Rydberg blockade on a 12-site patch of the triangular lattice, at detuning Δ = 0

12 atoms sit on a triangular grid of spacing 1 (dots are empty):
   1   2   .   3
 .   4   5   6
   7   8   9   .
10   .  11  12
A radius of 1.9 blockades 32 pairs. No such pair may be doubly excited. In units of half the Rabi frequency, H = −Σ σˣᵢ − Δk on the allowed configurations, where k counts excited atoms and Δ = 0. Bound the lowest energy E₀.

Bounds, including those on Hψ/ψ, ⟨k⟩ and the cliques' levels, are rounded outwards (lower ones down, upper ones up). Widths come from the printed bounds.

Keeping the blockade only inside the cliques {1,2,4,5}, {3,6}, {7,10}, {8,9,11,12} enlarges the space, which can only lower the energy. Each clique is then a superatom whose drive grows as √size, with lowest level −√4 = −2 and −√2 > −1.415, so E₀ ≥ −2×2 − 2×1.415 = −6.83.

Off-diagonal elements are ≤ 0, so E₀ ≥ min Hψ/ψ for any ψ > 0 (Barta). The N(k) configurations with k excitations leave at most F(k) atoms free to be excited. Take ψ = 0.58ᵏ. Then Hψ/ψ (last column) is lowest for an excited set that leaves the most free:
k | N | such a set | its free atoms | F | −k/0.58 − 0.58F ≥
0 | 1 | {} | {1…12} | 12 | −6.96
1 | 12 | {3} | {1,2,4,7…12} | 9 | −6.95
2 | 34 | {3,10} | {1,2,4,9,11,12} | 6 | −6.93
3 | 34 | {1,3,10} | {9,11,12} | 3 | −6.92
4 | 12 | {1,3,9,10} | {} | 0 | −6.9
So this ψ gives E₀ ≥ −6.96. From above, ψ = 0.55ᵏ weights the rows by N×0.3025ᵏ ≈ 1, 3.63, 3.11, 0.941, 0.100. The unrounded weights give ⟨k⟩ ≥ 1.489, so E₀ ≤ −(2/0.55)⟨k⟩ ≤ −5.41.

Now let ψ be any function of k. Barta gives E₀ ≥ −6.93 if every ratio r(k) = ψ(k+1)/ψ(k) has F(k)r(k) ≤ 6.93 − k/r(k−1). Rounding each down:
  r(0) = 6.93/12 → 0.5775
  r(1) = (6.93 − 1/0.5775)/9 → 0.5775
  r(2) = (6.93 − 2/0.5775)/6 → 0.5777
  r(3) = (6.93 − 3/0.5777)/3 → 0.5789
and finally 6.93 − 4/0.5789 ≈ 0.020 ≥ 0. This is a tridiagonal eigenproblem with squared off-diagonals (k+1)F(k) = 12, 18, 18, 12. Rayleigh's upper bound replaces F(k) by its mean (k+1)N(k+1)/N(k), giving 12, 2²×34/12 ≈ 11.3, 3²×34/34 ≈ 9.00, 4²×12/34 ≈ 5.65.

Or each excited atom brings its own factor:
atoms | neighbours | factor | true occupation ≈
3, 10 | 3: {5,6} | 0.73 | 0.39
1, 12 | 1: {2,4,5,7} | 0.52 | 0.17
2, 11 | 2: {1,4,5,6,8} | 0.61 | 0.16
4, 9 | 4: {1,2,5,7,8,9} | 0.52 | 0.10
6, 7 | 6: {2,3,5,8,9,12} | 0.61 | 0.06
5, 8 | 5: {1,2,3,4,6,7,8,9,11} | 0.3 | 0.01
Of the 93 configurations, none is worse than the first of these three:
  {1,3,8} excited, none free: −1/0.52 − 1/0.73 − 1/0.3 ≥ −6.627
  {1,3,9,10} excited, none free: −2/0.52 − 2/0.73 ≥ −6.586
  {1,3,10,12} excited, none free: −2/0.52 − 2/0.73 ≥ −6.586
So E₀ ≥ −6.627, against −6.96 with one factor.

Barta's and Rayleigh's bounds, each optimized separately, with parameters counted after symmetry and widths relative to the 5.7612 that driving provably gains:
  ψ(k), from the two tridiagonal eigenvalues (4 parameters): [−6.9283, −5.4757], 25%
  a factor per excited atom (6 parameters): [−6.5814, −5.7405], 15%
  × a function of k (9 parameters): [−6.1831, −5.7469], 7.6%
  × a factor per free atom (14 parameters): [−5.8520, −5.7600], 1.6%
  × pair factors at distance 2 in the blockade graph (29 parameters): [−5.7805, −5.7610], 0.34%
  eigenvector (all 93 configurations): [−5.7613, −5.7612]

Eigenvectors also give E₀ ≥ −5.3399 at Δ = −0.25 and −6.232 at 0.25. By concavity in Δ, the ground state's ⟨k⟩ lies between 4(5.7612 − 5.3399) = 1.6852 and 4(6.232 − 5.7612) = 1.8832.